The low levels of an electron and 9 charges in a centred cube

Nucleus 1 (charge 6) is at the origin; nuclei 2–9 (charge 0.25) are 3 from the origin along (±1,±1,±1). They are held fixed. An electron in ℝ³, at distances r₁, …, r₉ from them, has H = −½Δ − 6/r₁ − 0.25/r₂ − … − 0.25/r₉ in atomic units. Which levels lie below −2.205, and in what order?

Bounds are rounded outwards (lower ones down, upper ones up). Gaps come from the printed bounds.

The point group Oh makes the sites within {2–9} equivalent. Its 10 symmetry sectors are named here by a function that belongs to each, about the centroid, (s) being the invariant one; (x²−y²) is 2-fold, and (x,y,z) and (xy) are 3-fold. The second level of (s) is called 2(s). One s orbital on each of the 9 sites spans 2×(s), (x,y,z), (xy) and (xyz).

Charge 6 alone has shells at −18, −9/2 and −2, and the others add −0.667 at its site. First-order perturbation theory within each shell is uncertified, and its states, described in brackets, needn't resemble the true ones. Matched to each sector's levels by rank, it puts 1(s) (1s) near −18.67, 1(x,y,z) (2p) near −5.167, 2(s) (2s) near −5.167, 1(xy) (3d) near −2.672, 2(x,y,z) (3p) near −2.658, 3(s) (3s) near −2.653 and 1(x²−y²) (3d) near −2.649.

By Birman–Schwinger, the levels below −(2.1)²/2 are as many as the eigenvalues above 2.1 of Σ ZᵢPᵢₙ/n, where Zᵢ is site i's charge and Pᵢₙ projects on its shell n of Sturmians (hydrogen orbitals with exponent 2.1) in the inner product of −½Δ + 2.205. Past shell N, replacing 1/n by 0 can only lower that count, and by 1/(N+1) only raise it. The larger count is finite once 8/(N+1) < 2.1, from N = 3 on. Interval arithmetic gives these numbers of levels in each sector, and of states in all:
N | (s) | (x,y,z) | (xy) | (x²−y²) | others | states | time
2 | ≥2 | ≥1 | ≥0 | ≥0 | ≥0 | ≥5 | 9 ms
3 | 3–4 | 2–3 | 0–2 | 0–1 | 0–1 | 9–22 | 30 ms
4 | 3 | 2 | 1 | 1 | 0 | 14 | 40 ms
So exactly 14 states, not counting spin, lie below −2.205.

Moving the exponent from 2.1 until a count changes encloses each level E.
level | N=4 (70 ms) | N=8 (0.1 s) | N=16 (3.3 s) | functions | last gap/(−E)
1(s) | [−20.5, −17.9] | [−19.4, −18.0] | [−18.83, −18.43] | 383 | 2%
2(s) | [−5.80, −4.63] | [−5.40, −5.05] | [−5.24, −5.09] | 383 | 3%
3(s) | [−3.01, −2.29] | [−2.77, −2.60] | [−2.698, −2.626] | 383 | 3%
1(x,y,z) | [−5.79, −4.54] | [−5.29, −4.91] | [−5.181, −5.132] | 936 | 1%
2(x,y,z) | [−2.99, −2.31] | [−2.75, −2.53] | [−2.674, −2.634] | 936 | 2%
1(xy) | [−2.94, −2.22] | [−2.70, −2.59] | [−2.6749, −2.6692] | 916 | 0.2%
1(x²−y²) | [−2.93, −2.22] | [−2.68, −2.56] | [−2.6517, −2.6456] | 573 | 0.2%
Of 17 pairs of levels in different sectors, these columns order 10, 10 and 11. N = 16 proves 1(s) < (2(s), 1(x,y,z), overlapping) < (3(s), 1(xy), 2(x,y,z), 1(x²−y²), not fully ordered).

The counts are also what Lehmann's method needs. If (H−λ)(H+2.205) is negative on the span of m independent trial functions of a sector, the top m of its counted levels lie above λ. With Ritz's upper bounds, even-tempered s, p, d and f Gaussians of that symmetry give
1(s) in [−18.66726, −18.66664], 2(s) in [−5.16728, −5.16663] and 3(s) in [−2.6589, −2.6569] (100 functions, 18 s);
1(x,y,z) in [−5.16698, −5.16662] and 2(x,y,z) in [−2.6619, −2.6603] (126 functions, 95 s);
1(xy) in [−2.6747, −2.6735] (116 functions, 95 s);
1(x²−y²) in [−2.6523, −2.6502] (50 functions, 49 s).
Taking the better of each pair of bounds, 1(s) < (2(s), 1(x,y,z), overlapping) < 1(xy) < 2(x,y,z) < 3(s) < 1(x²−y²).

Among the pairs of levels in different sectors that the first-order estimate orders, these bounds confirm 16 and reverse none.

With all lengths times 0.5, N = 16 gives 1(s) in [−19.40, −19.24], 2(s) in [−5.847, −5.778], 1(x,y,z) in [−5.8277, −5.8191], 1(xy) in [−3.20305, −3.20229], 2(x,y,z) in [−3.030, −3.017], 3(s) in [−2.987, −2.932] and 1(x²−y²) in [−3.10255, −3.10186]. So on the way 2(x,y,z) crosses 1(x²−y²) and 3(s) crosses 1(x²−y²).